The best order of 5 unequal line charges in a linear harmonic trap

5 classical particles move on the x axis: 3 of kind A (charge q = 1, trap energy 0.5x²), 1 of kind B (charge q = 2, trap energy x²) and 1 of kind C (charge q = 9, trap energy 4.5x²). A pair at distance r adds −qq′ ln r. Find the order in the ground state, and enclose its energy E₀.

Bounds, including the cost of other orders, are rounded outwards (lower ones down, upper ones up), and the closest rival's energy down and its slack up. Percentages come from the printed bounds.

Clusters first. Write each trap energy as kx²/2. The k total 14, so Lagrange's identity bounds the trap energy below by Σ_pairs kk′r²/28, and each pair can be minimized alone.
pair | number | energy | best r | minimum
AA | 3 | (1/28)r² − ln r | 3.742 | −0.8195
AB | 3 | (1/14)r² − 2 ln r | 3.742 | −1.6391
AC | 3 | (9/28)r² − 9 ln r | 3.742 | −7.3758
BC | 1 | (9/14)r² − 18 ln r | 3.742 | −14.7515
So E₀ ≥ −44.26. The sum of a triple's three such pair energies has the minimum (certified as below) AAA −2.112 (×1), ABA −3.616 (×3), ACA −14.871 (×3), ACB −22.452 (×3). Each pair lies in 3 triples, and dividing the total by 3 gives E₀ ≥ −41.65. The 5 clusters of 4, divided by 3, give −39.16.

In a fixed order each pair energy is convex in x′ − x, so it lies above its tangent at trial positions, a constant force qq′/r. The particles then decouple. With G the net force on one from the others, minimizing kx²/2 − Gx gives E ≥ E_trial − Σ (kx − G)²/(2k) for that whole order. Take AACBA at −3.9, −2.9, −0.3, 2.6, 3.9. For each later particle, a row gives the distance, the pair energy and the force on that particle.
A₁ | 1, 0, 1 | 3.6, −11.5284, 2.5 | 6.5, −3.7436, 0.308 | 7.8, −2.0541, 0.128
A₂ | 2.6, −8.5996, 3.462 | 5.5, −3.4095, 0.364 | 6.8, −1.9169, 0.147
C₃ | 2.9, −19.1648, 6.207 | 4.2, −12.9158, 2.143
B₄ | 1.3, −0.5247, 1.538
particle | G | kx | slack
A₁ | −3.936 | −3.9 | 0.00065
A₂ | −2.973 | −2.9 | 0.0027
C₃ | −2.388 | −2.7 | 0.0054
B₄ | 5.341 | 5.2 | 0.0050
A₅ | 3.956 | 3.9 | 0.0016
The rows' pair energies sum to −17.3261 − 13.926 − 32.0806 − 0.5247, and the trap adds 26.5800. The minimum for AACBA is therefore in [−37.293, −37.277].

trial for AACBA | lower | upper | gap/(Σ_pairs qq′)
equal spacing 2 from −4.1, matched to the equilibrium | −45 | −34 | 20%
equilibrium rounded to 0.1 | −37.293 | −37.277 | 0.030%
equilibrium rounded to 0.01 | −37.287461 | −37.287384 | 0.00014%
equilibrium rounded to 0.001 | −37.2874167 | −37.2874132 | 6.5×10⁻⁶%
Here Σ_pairs qq′ = 54. Measured from the final upper bound, the cluster bounds leave 13%, 8.1% and 3.5%.

The closest rival, AACAB, taken at −3.91, −2.91, −0.27, 2.27, 3.5, has the unbalanced forces 0.006, −0.004, −0.006, 0.002, −0.018, so it can't go below its energy less its slack, −37.2107 − 0.0002 = −37.2109. Certifying all 10 orders (up to reflection) at their equilibria, in interval arithmetic, took 0.01 s.
rank | order | spacings | E, at least
1 | AACBA | 1.00, 2.64, 2.92, 1.30 | −37.2874145
2 | AACAB | 1.00, 2.64, 2.54, 1.23 | −37.2107
3 | AAACB | 0.93, 0.86, 2.51, 3.09 | −37.138
4 | AABCA | 0.92, 1.13, 2.82, 2.90 | −36.870
5 | ABACA | 1.25, 1.12, 2.46, 2.90 | −36.865
6 | ACAAB | 2.90, 2.44, 0.81, 1.15 | −36.744
7 | AABAC | 0.90, 1.08, 1.06, 2.42 | −35.84
8 | AAABC | 0.89, 0.79, 1.04, 2.76 | −35.81
9 | ABAAC | 1.23, 1.04, 0.77, 2.40 | −35.79
10 | BAAAC | 1.11, 0.75, 0.76, 2.40 | −35.66
The first equilibrium's energy is at most −37.2874144. So −37.2874145 ≤ E₀ ≤ −37.2874144, and the ground state is AACBA. Any inequivalent order costs at least 0.076 more, about 0.14% of Σ_pairs qq′.